The anatomy of a DQG certificate for silole (C₄H₆Si), (10e, 10o)

The model geometry is C2v, with these bond lengths in Å: C1–C2, C3–C4 1.34; C1–C4 1.46; Si–C2, Si–C3 1.89; C1–H1, C4–H6 1.08; C2–H2, C3–H5 1.08; Si–H3, Si–H4 1.46. Angles: C3–Si–C2 89°, H3–Si–C2 113°, H2–C2–Si 128°, H1–C1–C2 124°. Dihedrals: C3–Si–C2–C1 0°, H3–Si–C2–C1 about 115°, H2–C2–Si–C3 180°, H1–C1–C2–Si 180°. H is the Coulomb Hamiltonian of 10 electrons in the 10 natural orbitals of a ¹A₁ CASSCF/cc-pVDZ solution, with 17 inner orbitals (9 a₁, 1 b₁, 7 b₂) kept full. This finite model is defined by its integrals in double precision, and its lower bounds say nothing about the continuum.

Orbitals (C2v labels; main atomic weights):
1 (a₁): σ(Si–H); H3/H4 1s 48%, Si 3p 21%, Si 3s 20%
2 (a₁): σ(C1–C4); C1/C4 2p 68%, C1/C4 2s 22%
3 (b₁): σ(Si–H); H3/H4 1s 57%, Si 3p 41%
4 (b₁): π(C–C); C1/C4 2p 63%, C2/C3 2p 34%
5 (a₂): π(C1–C2, C3–C4); C2/C3 2p 65%, C1/C4 2p 34%
6 (b₁): π*(C1–C2, C3–C4); C2/C3 2p 60%, C1/C4 2p 37%
7 (a₂): π*(C–C); C1/C4 2p 66%, C2/C3 2p 34%
8 (a₁): σ*(Si–H); H3/H4 1s 45%, Si 3s 32%
9 (b₂): σ*(C1–C4); C1/C4 2p 59%, C1/C4 2s 37%
10 (b₁): σ*(Si–H); Si 3p 50%, H3/H4 1s 36%, non-valence 10%

The determinant Φ with occupations |2222200000⟩ lies at −443.8612 hartree. E is H's lowest singlet eigenvalue, in millihartree (mEh) from there, and −E will be called the correlation energy. Which spin and symmetry blocks of the D, Q and G conditions carry the lower bound, and which squares hold its slack?

Energy bounds are rounded outwards (lower ones down, upper ones up). The gaps and percentages that follow come from the printed numbers, except the channels' shares in Φ and Ψ, which are rounded to add up to 100%.

⟨H⟩ is linear in the one- and two-electron density matrices (the moments), so its minimum under conditions that every state obeys is a lower bound, here certified in interval arithmetic. The minimizing moments are called the optimum. With annihilators a, occupations n = a†a and their total N, ⟨B†B⟩ ≥ 0 for any linear combination B of monomials aa (D), a†a† (Q) or a†a (G). For aaa (T1) or a†aa (T2), the three-electron terms cancel in ⟨B†B + BB†⟩ ≥ 0. T2′ is ⟨B†B + CC†⟩ ≥ 0, where C is of type a†aa and B adds single annihilators to it. The moments are spin-invariant, and obey the sum rules ⟨X(N − 10)⟩ = ⟨XS_z⟩ = 0 for X = 1 or a†a. So the 10 electrons form 15 singlet and 30 triplet pairs, as do the 10 holes. The singlet operators are P(p,q) = (a_p↑a_q↓ + a_q↑a_p↓)/√2, P(p,p) = a_p↑a_p↓ and C(p,q) = (a†_p↑a_q↑ + a†_p↓a_q↓)/√2, and the triplets are represented by R(p,q) = a_p↑a_q↑ and M(p,q) = a†_p↑a_q↓. Each condition thus splits into a singlet and a triplet channel, which are matrices with a row for each operator.

Full CI (4,960 ¹A₁ functions) gives a state Ψ with the leading weights |2222200000⟩ 0.886, |2221111000⟩ 0.034, |2222020000⟩ 0.032, |2220220000⟩ 0.0071, |1212200101⟩ 0.0056, |2222002000⟩ 0.0051 and occupations 1.984, 1.982, 1.980, 1.933, 1.884, 0.121, 0.062, 0.022, 0.017, 0.013. Ψ proves E ≤ −103.084 and is numerically exact, so a lower bound's gap to that is its own slack. DQG gives E ≥ −112.80 in 0.7 s, a gap of 9.716 mEh, or 9.4% of the correlation energy.

The multipliers found write H − L = Σ w B†B, with L the bound and w ≥ 0 in mEh, up to the sum rules and the spin average. So in Φ the squares add up to −L = 112.8 mEh. These are the largest, with the leading terms of each normalized B (all such details are uncertified).
block | terms of B that annihilate Φ | its other terms | w | ⟨B†B⟩ in Φ | product
G singlet B₂ | 0.87 C(2,9) + 0.26 C(1,9) + 0.21 C(6,7) + … | 0.09 C(9,2) + 0.08 C(7,4) + 0.03 C(9,1) + … | 1154 | 0.015 | 17.3
G triplet B₂ | 0.69 M(4,7) + 0.54 M(5,6) + 0.29 M(5,10) + … | −0.19 M(6,5) − 0.11 M(7,4) + … | 189 | 0.047 | 8.88
G singlet A₁ | 0.58 C(3,10) − 0.57 C(1,8) + 0.25 C(4,6) + … | −0.17 C(5,5) + 0.12 C(2,2) − 0.12 C(4,4) + 0.09 C(1,1) + 0.09 C(3,3) + … | 518 | 0.017 | 8.81
G triplet B₂ | 0.91 M(2,9) + 0.29 M(1,9) + 0.19 M(4,7) + … | −0.09 M(9,2) − 0.07 M(6,5) − 0.06 M(7,4) − 0.02 M(9,1) | 497 | 0.016 | 7.95
That is 38% of the sum.

In Ψ they add up to the gap, and the bound would be exact if every B annihilated Ψ. These are the largest there.
block | terms of B that annihilate Φ | its other terms | w | ⟨B†B⟩ in Ψ | product
G singlet B₁ | 0.72 C(2,4) + 0.40 C(9,7) + 0.39 C(2,6) + … | 0.03 C(6,2) + 0.01 C(9,5) | 206 | 0.0042 | 0.865
G singlet B₂ | 0.87 C(2,9) + 0.26 C(1,9) + 0.21 C(6,7) + … | 0.09 C(9,2) + 0.08 C(7,4) + 0.03 C(9,1) + … | 1154 | 0.00068 | 0.785
G singlet A₂ | 0.72 C(2,5) − 0.58 C(6,9) − 0.22 C(5,2) + … | none above 0.01 | 110 | 0.0058 | 0.638
G singlet B₂ | 0.50 C(6,7) − 0.47 C(5,6) + 0.47 C(4,5) + … | −0.10 C(6,5) − 0.06 C(7,4) − 0.03 C(9,2) + 0.02 C(7,3) + … | 496 | 0.0011 | 0.546
That is 29% of the sum.

Each channel's share of those two sums, over all its squares before rounding, and the bound without it:
channel | rows | in Φ | in Ψ | E ≥ without it | factor on the gap
D singlet | 55 | 9% | 8% | −115.48 | ×1.28
D triplet | 45 | < 1% | 9% | −113.71 | ×1.09
Q singlet | 55 | 8% | 5% | −115.51 | ×1.28
Q triplet | 45 | < 1% | 1% | −112.82 | ×1.00
G singlet | 100 | 54% | 57% | −1024 | ×94.8
G triplet | 100 | 29% | 20% | −123.5 | ×2.10

Without the G singlet, the optimum violates G, for example on orbitals 5 [π(C1–C2, C3–C4)], 7 [π*(C–C)] and 10 [σ*(Si–H)]. Take B₁ = a†₅↑a₁₀↑ and B₂ = a†₇↑a₁₀↑.
rounded mean of | Ψ | optimum
B₁†B₁ = (1−n₅↑)n₁₀↑ = n₁₀↑ − n₅↑n₁₀↑ | 0.000 | 0.194
B₂†B₂ = (1−n₇↑)n₁₀↑ = n₁₀↑ − n₇↑n₁₀↑ | 0.006 | 0.029
B₁†B₂ = −n₁₀↑a†₇↑a₅↑ | 0.000 | −0.211
In the last column the cross term's size exceeds the Cauchy–Schwarz limit √(0.194×0.029) = 0.075. For B = B₁ + B₂, ⟨B†B⟩ = 0.194 + 0.029 − 2×0.211 = −0.199, against 0.006 in Ψ.

Without the G triplet, the optimum violates G, for example on orbitals 2 [σ(C1–C4)] and 9 [σ*(C1–C4)]. Take B₁ = a†₂↑a₂↓ and B₂ = a†₉↑a₉↓.
rounded mean of | Ψ | optimum
B₁†B₁ = (1−n₂↑)n₂↓ = n₂↓ − n₂↑n₂↓ | 0.003 | 0.000
B₂†B₂ = (1−n₉↑)n₉↓ = n₉↓ − n₉↑n₉↓ | 0.002 | −0.001
B₁†B₂ = a†₂↓a₂↑a†₉↑a₉↓ = a†₂↓a†₉↑a₉↓a₂↑ | −0.001 | −0.005
The last column's −0.001 for B₂ is already impossible, and the cross term makes it worse. For B = B₁ + B₂, ⟨B†B⟩ = 0.000 − 0.001 − 2×0.005 = −0.011, against 0.003 in Ψ.

Without the Q singlet, the optimum violates Q, for example on orbitals 2 [σ(C1–C4)], 5 [π(C1–C2, C3–C4)] and 6 [π*(C1–C2, C3–C4)]. Take B₁ = a†₆↑a†₆↓, B₂ = a†₅↑a†₅↓ and B₃ = a†₂↑a†₂↓.
rounded mean of | Ψ | optimum
B₁†B₁ = (1−n₆↑)(1−n₆↓) = 1 − n₆↑ − n₆↓ + n₆↑n₆↓ | 0.920 | 0.916
B₂†B₂ = (1−n₅↑)(1−n₅↓) = 1 − n₅↑ − n₅↓ + n₅↑n₅↓ | 0.039 | 0.044
B₃†B₃ = (1−n₂↑)(1−n₂↓) = 1 − n₂↑ − n₂↓ + n₂↑n₂↓ | 0.005 | 0.006
B₁†B₂ = a₆↓a₆↑a†₅↑a†₅↓ = a†₅↑a†₅↓a₆↓a₆↑ | −0.175 | −0.180
B₁†B₃ = a₆↓a₆↑a†₂↑a†₂↓ = a†₂↑a†₂↓a₆↓a₆↑ | −0.014 | −0.084
B₂†B₃ = a₅↓a₅↑a†₂↑a†₂↓ = a†₂↑a†₂↓a₅↓a₅↑ | 0.003 | −0.010
For B = B₁ + 2B₂ + 3B₃, the last column gives ⟨B†B⟩ = 0.916 + 4×0.044 + 9×0.006 − 4×0.180 − 6×0.084 − 12×0.010 = −0.198, against 0.373 in Ψ.

Without the D singlet, the optimum violates D, for example on orbitals 5 [π(C1–C2, C3–C4)], 6 [π*(C1–C2, C3–C4)] and 9 [σ*(C1–C4)]. Take B₁ = a₅↓a₅↑, B₂ = a₆↓a₆↑ and B₃ = a₉↓a₉↑.
rounded mean of | Ψ | optimum
B₁†B₁ = n₅↑n₅↓ | 0.924 | 0.922
B₂†B₂ = n₆↑n₆↓ | 0.042 | 0.047
B₃†B₃ = n₉↑n₉↓ | 0.006 | 0.008
B₁†B₂ = a†₅↑a†₅↓a₆↓a₆↑ | −0.175 | −0.187
B₁†B₃ = a†₅↑a†₅↓a₉↓a₉↑ | −0.002 | −0.016
B₂†B₃ = a†₆↑a†₆↓a₉↓a₉↑ | 0.002 | −0.017
For B = B₁ + 4B₂ + 4B₃, the last column gives ⟨B†B⟩ = 0.922 + 16×0.047 + 16×0.008 − 8×0.187 − 8×0.016 − 32×0.017 = −0.366, against 0.340 in Ψ.

Without the D triplet, the optimum violates D, for example on orbitals 2 [σ(C1–C4)] and 9 [σ*(C1–C4)]. For B = a₉↑a₂↑, B†B = n₂↑n₉↑ has the mean 0.0012 in Ψ, but −0.0006 in that optimum.

Dropping a single symmetry block of G gives these lower bounds, and factors on the gap.
symmetry | rows | singlet | triplet
A₁ | 30 | −673 (×58.7) | −117.60 (×1.49)
A₂ | 20 | −114.35 (×1.16) | −112.80 (×1.00)
B₁ | 28 | −117.18 (×1.45) | −113.58 (×1.08)
B₂ | 22 | −267.5 (×16.9) | −118.03 (×1.54)

Adding three-index channels to DQG, one at a time:
added | rows | E ≥ | gap closed | seconds
T1 doublet | 330 | −105.84 | 72% | 1.8
T1 quartet | 120 | −111.41 | 14% | 0.9
T2′ doublet | 1010 | −103.319 | 98% | 11
T2′ quartet | 450 | −106.17 | 68% | 2.1
all four | 1910 | −103.319 | 98% | 15